A moment bootstrap for the spinless t–V model on a chain with four-rings and five sites per cell at n = 1/2

Spinless fermions move on an infinite one-dimensional lattice with sites A, B, C, D and E in each cell. Each cell's bonds, with the far end's cell offset in brackets, are of four types:
  α: A–C, B–D
  β: A–D
  γ: B–C
  δ: B–E, E–C(1)
Coordination numbers are 2 for A, D and E, and 3 for B and C.

  H = Σ_bonds [−t T_ij + V q_i q_j],

with T_ij = c†_i c_j + h.c. and q_i = n_i − ½. Here t = 1 and V = −1. There are n = 1/2 fermions per site, or 5/2 per cell, and e is the ground-state energy per site. Which families of operators raise the lower bound on e most?

Bounds on e are rounded outwards (lower ones down, upper ones up), and a tiny safety margin can shift even round values. Gaps and percentages come from the rounded bounds.

For any operators O_a, the matrix ⟨O_a† O_b⟩ is positive semidefinite. The expectation values (moments) of a ground state averaged over the symmetries of H, particle–hole included, obey this. So the least energy of all symmetric moments that do, and that have the given density, is a lower bound, which a sum of squares certifies. Sites are named by position, so B1 is site B of cell 1. The equations of motion
  [c(A0), H] = −[c(C0) + c(D0)] − [q(C0) + q(D0)] c(A0),
  [c(B0), H] = −[c(C0) + c(D0) + c(E0)] − [q(C0) + q(D0) + q(E0)] c(B0),
  [c(E0), H] = −[c(B0) + c(C1)] − [q(B0) + q(C1)] c(E0)
suggest which O to try.

Positive density matrices on single bonds, kept throughout, give e ≥ −0.90001. At that optimum the amplitudes g = ⟨c†_i c_j⟩ around site B have Σg² = 3 × 0.500² ≈ 0.750, above Pauli's limit ⟨n⟩(1 − ⟨n⟩) = 0.500 × 0.500 ≈ 0.250. Operators are taken from windows: those of radius 0 to 13, counted in bonds, around the sites E0 A1 B1 C1 D1 E1 hold 6, 8, 12, 16, …, 46 and 48 sites. Taking as O every c_i and c†_i in the largest window gives −0.61662. With windows of radius 0, 1, 2, 3, 5, 8, 12 and 13 this bound is −0.66039, −0.62361, −0.61894, −0.61663, −0.61663, −0.61662, −0.61662 and −0.61662.

Upper bounds come from trial states. Uncorrelated sites, filled at random, have energy 0. A Hartree–Fock state in a quadrupled cell (densities that differ by up to 0.41 on equivalent sites) gives e ≤ −0.55524. A matrix-product state of bond dimension 16 gives e ≤ −0.56644. Large domains of trial states with densities 2/5 and 3/5 give e ≤ −0.56983. A gap is the distance from a lower bound to −0.56983, relative to the energy 0.56983 gained over the uncorrelated sites.

Each round now tries every remaining family and keeps the best. One-site operators fill the window of radius 7, and the others that of radius 6, which has 30 bonds. Here a pair i, j is a bond; a triple i, j, k is any three connected sites; l is two bonds from i. Adjoints are included. The 6-site ρ is the density matrix of the sites A0 B0 C0 D0 E0 C1. A ground state also has ⟨[H, O]⟩ = 0, which is tried for number-conserving O of low degree whose equation needs no new moments. Trials above a size limit were skipped. Each entry is the rise of the rounded lower bound, in percent of the distance 0.04679 from −0.61662 to the upper bound, and 0 stands for anything under 0.05.
family | new moments at first | round 1 | round 2 | round 3
{n_i, c†_i c_j} | 251 | 12.7 | 3.8 | not tried
c_i c_j | 93 | 0 | 0 | 0
q_i c_j | 362 | 52.9 | 11.3 | not tried
q_i q_j | 91 | 0 | 0 | 0
c†_i c_j c_k | 1208 | 38.4 | 15.8 | kept
c_i c_l | 124 | 0 | 0 | 0
q_i c_l | 456 | 0 | 6.8 | not tried
6-site ρ | 232 | 66.4 | kept | kept
⟨[H, O]⟩ = 0 | 0 | no equations | 6.0 | 1.2
Once 6-site ρ is in, the gain from q_i c_l grows from 0% to 6.8%. Once 6-site ρ is in, the gain from ⟨[H, O]⟩ = 0 grows from 0% to 6.0%. Most of what q_i c_j offered in round 1 is also supplied by 6-site ρ.

In the ladder each row adds to those above it. The last columns are some uncertified means at one optimum. Sums and limits use their unrounded values.
added | moments | largest matrix | seconds for this solve alone | lower bound | gap | T_ij on α | q_i q_j on α | T_ij on β | T_ij on γ | T_ij on δ | Σg² | Pauli's limit
bonds only | 8 | 2 | <0.1 | −0.90001 | 58% | 1.000 | −0.250 | 1.000 | 1.000 | 1.000 | 0.750 | 0.250
c_i | 73 | 48 | <0.1 | −0.61662 | 8.2% | 0.437 | 0.031 | 0.663 | 0.357 | 0.636 | 0.181 | 0.250
6-site ρ | 305 | 48 | <0.1 | −0.58553 | 2.8% | 0.476 | −0.016 | 0.556 | 0.373 | 0.632 | 0.191 | 0.250
c†_i c_j c_k | 1452 | 180 | 3 | −0.57814 | 1.5% | 0.486 | −0.019 | 0.541 | 0.362 | 0.611 | 0.185 | 0.250
⟨[H, O]⟩ = 0 | 1452 | 180 | 3 | −0.57756 | 1.4% | 0.492 | −0.020 | 0.544 | 0.353 | 0.610 | 0.185 | 0.250

From the bound −0.57756 after round 3, leaving out 6-site ρ costs 0.02047; c_i costs 0.00755; c†_i c_j c_k costs 0.00514; ⟨[H, O]⟩ = 0 costs 0.00058.

The gap 0.00773 of the best bound splits among the terms of H by the difference of their uncertified means:
term | coefficient per site | mean in the bound | in the best trial state | part of the gap
T_ij on α bonds | −0.4 | 0.49159 | 0.47125 | 0.00814
q_i q_j on α bonds | −0.4 | −0.01993 | −0.02188 | 0.00078
T_ij on β bonds | −0.2 | 0.54404 | 0.57296 | −0.00578
q_i q_j on β bonds | −0.2 | −0.03071 | −0.04783 | 0.00342
T_ij on γ bonds | −0.2 | 0.35299 | 0.37229 | −0.00386
q_i q_j on γ bonds | −0.2 | 0.00299 | −0.00696 | 0.00199
T_ij on δ bonds | −0.4 | 0.61033 | 0.60611 | 0.00169
q_i q_j on δ bonds | −0.4 | −0.07276 | −0.07613 | 0.00135

Result: −0.57756 ≤ e ≤ −0.56983, a gap of 1.4%. The best single-domain mean-field energy found, −0.55524, is too high by 0.01459 to 0.02232.